The third electron miniband of an InAs/InP superlattice with ten layers in 27.7 nm

At zero in-plane momentum, an electron's envelope u(z) has H = −(d/dz) p (d/dz) + V, with p = (38.1/m) meV nm² for a relative mass m. These model layers repeat without end:

layer | material | d (nm) | V (meV) | m
1 | InP | 2.5 | 600 | 0.08
2 | InAs | 3.5 | 0 | 0.023
3 | InP | 1.5 | 600 | 0.08
4 | InAs | 4 | 0 | 0.023
5 | InP | 1.2 | 600 | 0.08
6 | InAs | 4 | 0 | 0.023
7 | InP | 2.5 | 600 | 0.08
8 | InAs0.5P0.5 | 4 | 300 | 0.05
9 | InP | 2 | 600 | 0.08
10 | InAs | 2.5 | 0 | 0.023

Enclose miniband 3 for all Bloch vectors, in meV.

All bounds are rounded outwards (lower ones down, upper ones up). Widths, gaps and percentages come from the printed bounds.

A free (Neumann) cut lets u jump, so it can only lower the levels. A hard (Dirichlet) one forces u = 0, and can only raise them. Neither leaves any dependence on the Bloch vector. Cutting all ten interfaces leaves boxes with levels V + p(jπ/d)², from j = 0 if free and j = 1 if hard. Here p ≈ 476.25, 1656.52, 476.25, 1656.52, 476.25, 1656.52, 476.25, 762.00, 476.25, 1656.52 and pπ²/d² ≈ 752.06, 1334.6, 2089.1, 1021.8, 3264.2, 1021.8, 752.06, 470.04, 1175.1, 2615.9. Rounded outwards, the free levels start 0, 0, 0, 0 and the hard ones 771, 1022, 1022, 1335.

Cutting through the middles of layers 1, 3, 5, 7 and 9 leaves five wells.

between layers | lowest free levels ≥ | lowest hard levels ≤
1 and 3 | 166.8, 877.5 | 281.8, 1496.3
3 and 5 | 124.7, 838.8 | 292.9, 1469.2
5 and 7 | 139.8, 794.1 | 259.7, 1317.7
7 and 9 | 385.6 | 464.9
9 and 1 | 232.8 | 362.6

Sorted, these put miniband 3 in [166.8, 292.9] and miniband 4 above 232.8, which doesn't separate them.

Each level is certified by a count. A layer's solution with end values u and w gives ⟨H − E⟩ = a(u² + w²) − 2buw, where q = √(|E − V|/p), a = pq cot qd and b = pq/sin qd (hyperbolic if E < V). Adding these forms gives an exact Schur complement, a cyclic matrix in which neighbouring interfaces couple by −b (the last by +b if u is antiperiodic). So the levels below E number Σ ⌊qd/π⌋, over layers with E > V, plus that matrix's negative pivots (Wittrick–Williams).

By Floquet theory the bottom of miniband 3 is the third periodic level. At E = 259.1, with p and q unrounded in the later columns:

layer | E − V | q | qd | a | b
1 | −340.9 | 0.8460 | 2.115 | 414.83 | 98.64
2 | 259.1 | 0.3955 | 1.384 | 123.68 | 666.71
3 | −340.9 | 0.8460 | 1.269 | 472.07 | 245.95
4 | 259.1 | 0.3955 | 1.582 | −7.31 | 655.18
5 | −340.9 | 0.8460 | 1.015 | 524.70 | 336.09
6 | 259.1 | 0.3955 | 1.582 | −7.31 | 655.18
7 | −340.9 | 0.8460 | 2.115 | 414.83 | 98.64
8 | −40.9 | 0.2317 | 0.927 | 242.15 | 165.74
9 | −340.9 | 0.8460 | 1.692 | 431.21 | 153.59
10 | 259.1 | 0.3955 | 0.989 | 431.17 | 784.29

From the interface before layer 1, the diagonal is 846.00, 538.51, 595.75, 464.76, 517.39, 517.39, 407.52, 656.98, 673.36, 862.38 and the corner entry −784.29. These rounded entries have pivots 846, 527, −248, 709, −88.1, 1800, 169, 599, 628, 0.50, of the same signs as the exact ones, so the count is 0 + 2 = 2 and the bottom is above 259.1.

The top of miniband 3 is the third antiperiodic level. At E = 260.2:

layer | E − V | q | qd | a | b
1 | −339.8 | 0.8447 | 2.112 | 414.241 | 98.824
2 | 260.2 | 0.3963 | 1.387 | 121.943 | 667.755
3 | −339.8 | 0.8447 | 1.267 | 471.613 | 246.148
4 | 260.2 | 0.3963 | 1.585 | −9.531 | 656.596
5 | −339.8 | 0.8447 | 1.014 | 524.311 | 336.263
6 | 260.2 | 0.3963 | 1.585 | −9.531 | 656.596
7 | −339.8 | 0.8447 | 2.112 | 414.241 | 98.824
8 | −39.8 | 0.2285 | 0.914 | 240.827 | 166.344
9 | −339.8 | 0.8447 | 1.689 | 430.677 | 153.794
10 | 260.2 | 0.3963 | 0.991 | 430.113 | 784.872

From the interface before layer 1, the diagonal is 844.354, 536.184, 593.556, 462.082, 514.780, 514.780, 404.710, 655.068, 671.504, 860.790 and the corner entry 784.872. These rounded entries have pivots 844, 525, −256, 698, −103, 1618, 138, 584, 624, −0.22, of the same signs as the exact ones, so the count is 0 + 3 = 3 and the top is below 260.2.

Bisecting on the same count gives the levels for each choice of cut:

cut at | bottom ≥ | top ≤ | excess over the last row's width | time
every interface | 0 | 1022 | 9.5×10⁴% | –
every barrier | 166.8 | 292.9 | 1.2×10⁴% | 0.9 s
middle of layer 1 only | 258.9 | 274.5 | 1344% | 0.2 s on average
middle of layer 2 only | 206.0 | 281.1 | 6854% | –
middle of layer 3 only | 223.7 | 269.2 | 4113% | –
middle of layer 4 only | 255.0 | 287.7 | 2928% | –
middle of layer 5 only | 227.3 | 268.1 | 3678% | –
middle of layer 6 only | 207.0 | 290.0 | 7585% | –
middle of layer 7 only | 256.09 | 265.44 | 766% | –
middle of layer 8 only | 259.07 | 260.22 | 6.5% | –
middle of layer 9 only | 248.9 | 263.2 | 1224% | –
middle of layer 10 only | 257.08 | 265.74 | 702% | –
no cut | 259.12 | 260.20 | – | 0.1 s

The free cut in layer 3 loses about 35 at the bottom. Adding γu² just after it and subtracting γu² just before it changes nothing in the uncut crystal, but makes the bound 252.68 at γ = 1300, 259.12 at γ = 2700 and 253.55 at γ = 5400 meV nm. These γ are chosen from the uncut crystal's edge state, as about half, once and twice its p(du/dz)/u ≈ 2699 there.

With no cut, the bottom is also at most 259.13 and the top at least 260.19, so the width lies in [1.06, 1.08]. Miniband 2 ends in [203.14, 203.15], so the gap below lies in [55.97, 55.99]. Miniband 4 starts in [291.08, 291.09], so the gap above lies in [30.88, 30.90].